Ground-state bootstrap of a double well coupled to two harmonic modes

On the whole of ℝ³, with ħ = 1, H = 0.125p_x² + 0.5p_y² + 0.5p_z² + V and
  V = 0.5(x² − 2)² + 0.25(y − x²/4)² + (z − y)².
Bound the ground energy E₀ on both sides.

Bounds, including derived ones, are rounded outwards (lower ones down, upper ones up). Widths and growth factors come from the printed numbers, and keep two significant digits.

Expanded, V = 0.515625x⁴ − 0.125x²y − 2x² + 1.25y² − 2yz + z² + 2. The ground state is invariant under x → −x. The partial derivatives of V are
  V_x = 2.0625x³ − 0.25xy − 4x
  V_y = −0.125x² + 2.5y − 2z
  V_z = −2y + 2z
Stationarity, ⟨[H, O]⟩ = 0, gives
  O = xp_x: ⟨p_x²⟩ = 8.25⟨x⁴⟩ − ⟨x²y⟩ − 16⟨x²⟩
  O = yp_y: ⟨p_y²⟩ = −0.125⟨x²y⟩ + 2.5⟨y²⟩ − 2⟨yz⟩
  O = zp_z: ⟨p_z²⟩ = −2⟨yz⟩ + 2⟨z²⟩
  O = p_y: −0.125⟨x²⟩ + 2.5⟨y⟩ − 2⟨z⟩ = 0
  O = p_z: −2⟨y⟩ + 2⟨z⟩ = 0
So E₀ = ⟨ε⟩, with ε = 1.546875x⁴ − 0.3125x²y − 4x² + 2.5y² − 4yz + 2z² + 2.

Every state has ⟨O†O⟩ ≥ 0, and the ground state also has ⟨O†[H, O]⟩ ≥ 0, as O cannot lower its energy. For O = ∂_x + W, with a polynomial W, these are ⟨P⟩ ≥ 0 and ⟨N⟩ ≥ 0, where
  P = 4xV_x + W² − W_x, N = ½V_xx − 2WV_x + 0.125W_x² + 0.5W_y² + 0.5W_z², and likewise in the other variables, with their own ⟨p²⟩ from above as the first term of P.

From below:
  O = ∂_x + 0.24x: P₁ = 8.25x⁴ − x²y − 15.9424x² − 0.24
  O = ∂_y + 1.3y − 0.75z − 0.14x²: P₂ = 0.0196x⁴ − 0.489x²y + 0.21x²z + 4.19y² − 3.95yz + 0.5625z² − 1.3
  O = ∂_z − 0.75y + 1.1z − 0.09x²: P₃ = 0.0081x⁴ + 0.135x²y − 0.198x²z + 0.5625y² − 3.65yz + 3.21z² − 1.1
  ε − 0.125P₁ − 0.5P₂ − 0.5P₃ = 0.501775x⁴ − 0.0105x²y − 0.006x²z − 2.0072x² + 0.12375y² − 0.2yz + 0.11375z² + 3.23
This equals 1.2 + vᵀGv, where the positive pivots of G's Gaussian elimination show that it is a sum of squares:
  v = (z, y, x², 1), G = [0.11375, −0.1, −0.003, 0; −0.1, 0.12375, −0.00525, 0; −0.003, −0.00525, 0.501775, −1.0036; 0, 0, −1.0036, 2.03], pivots ≈ 0.11, 0.036, 0.50, 0.015
Hence E₀ ≥ 1.2.

From above:
  O = ∂_x + 1.15x: N₄ = −4.74375x⁴ + 0.575x²y + 12.29375x² − 0.125y − 1.8346875
  O = ∂_y + 1.45y − 0.17z − 0.019x²: N₅ = −0.00475x⁴ + 0.4575x²y − 0.1185x²z + 0.0001805x² − 7.25y² + 6.65yz − 0.68z² + 2.3157
  O = ∂_z − 0.174y + 1.4z + 0.044x²: N₆ = 0.176x²y − 0.176x²z + 0.000968x² − 0.696y² + 6.296yz − 5.6z² + 1.995138
  −ε − 0.33N₄ − 0.4N₅ − 0.41N₆ − 0.06V_y − 0.13V_z = 0.0204625x⁴ − 0.13241x²y + 0.11956x²z − 0.04990658x² + 0.68536y² − 1.24136yz + 0.568z² + 0.15125y − 0.14z − 3.138839705
This equals −3.2 + vᵀGv:
  v = (z, y, x², 1), G = [0.568, −0.62068, 0.05978, −0.07; −0.62068, 0.68536, −0.066205, 0.075625; 0.05978, −0.066205, 0.0204625, −0.02495329; −0.07, 0.075625, −0.02495329, 0.061160295], pivots ≈ 0.57, 0.0071, 0.014, 0.030
Hence E₀ ≤ 3.2.

Give weight 1 to x and weight 2 to y, z and each momentum. Both conditions, for all O up to a total weight, and stationarity, for products of two such O, form a semidefinite program in the moments. Its least and greatest ⟨H⟩ bound E₀, and its duals are checked exactly. The width between the bounds is relative to the zero-point energy, E₀ − min V ≈ 1.95.

constraints | free moments | lower | upper | width | seconds
⟨V⟩ with position moments only | 9 | 0 | none | — | 0.009
weight 2, without ⟨O†[H, O]⟩ ≥ 0 | 6 | 1.29 | none | — | 0.01
weight 2 (8 operators) | 6 | 1.29 | 2.68 | 0.71 | 0.03
weight 3 (14 operators) | 15 | 1.878 | 2.67 | 0.41 | 0.04
weight 4 (35 operators) | 31 | 1.95120 | 1.9538 | 0.0013 | 0.2
weight 5 (56 operators) | 69 | 1.9514095 | 1.9536 | 0.0011 | 1
weight 6 (112 operators) | 107 | 1.95141616 | 1.95141617 | 5.1×10⁻⁹ | 16

Trial states give E₀ ≤ 2.18 (Hartree product) and E₀ ≤ 1.95141661 (34 oscillator states a variable). The bootstrap's upper bound passes the first at weight 4.

With constraints left out at weight 4, each bound's distance from the opposite end of the best interval, [1.95141616, 1.95141617], grows by the factor in brackets:

restriction | lower | upper
momenta appear in no product | 1.73 (×1000) | 2.68 (×310)
no product of two momenta | 1.929 (×100) | 2.08 (×54)
⟨O†O⟩ only without momenta | 1.20 (×3500) | 2.029 (×33)
⟨O†[H, O]⟩ ≥ 0 only to weight 3, stationarity kept | 1.917 (×160) | 2.30 (×150)
⟨O†O⟩ only to weight 3 | 1.9480 (×16) | 1.983 (×13)

The same constraints bound other means. The further columns are uncertified.

mean of | certified at weight 4 | a loose optimum at weight 2, without ⟨O†[H, O]⟩ ≥ 0 | Hartree product state
y | [0.4463, 0.4496] | 0.50 | 0.45
z | [0.4463, 0.4496] | 0.50 | 0.45
x² | [1.785, 1.799] | 2.008 | 1.79
y² | [0.7958, 0.7984] | 0.84 | 0.52
z² | [0.8930, 0.8956] | 0.94 | 0.55
x²y² | [1.467, 1.481] | not fixed | 0.92
yz | [0.5992, 0.6018] | 0.64 | 0.20
x²z² | [1.634, 1.650] | not fixed | 0.99
x⁴ | [3.865, 3.902] | 4.031 | 3.86

The loose optimum has ⟨x⁴⟩/⟨x²⟩² = 1.00, as if |x| took a single value, while the true ratio is in [1.194, 1.225]. The covariance of x² and y² is in [0.030, 0.061], so they are correlated. The harmonic approximation min V + ½Σω, with min V ≈ 0 and ω ≈ 0.476, 1.436, 2.067, gives 1.9895, which is provably too high.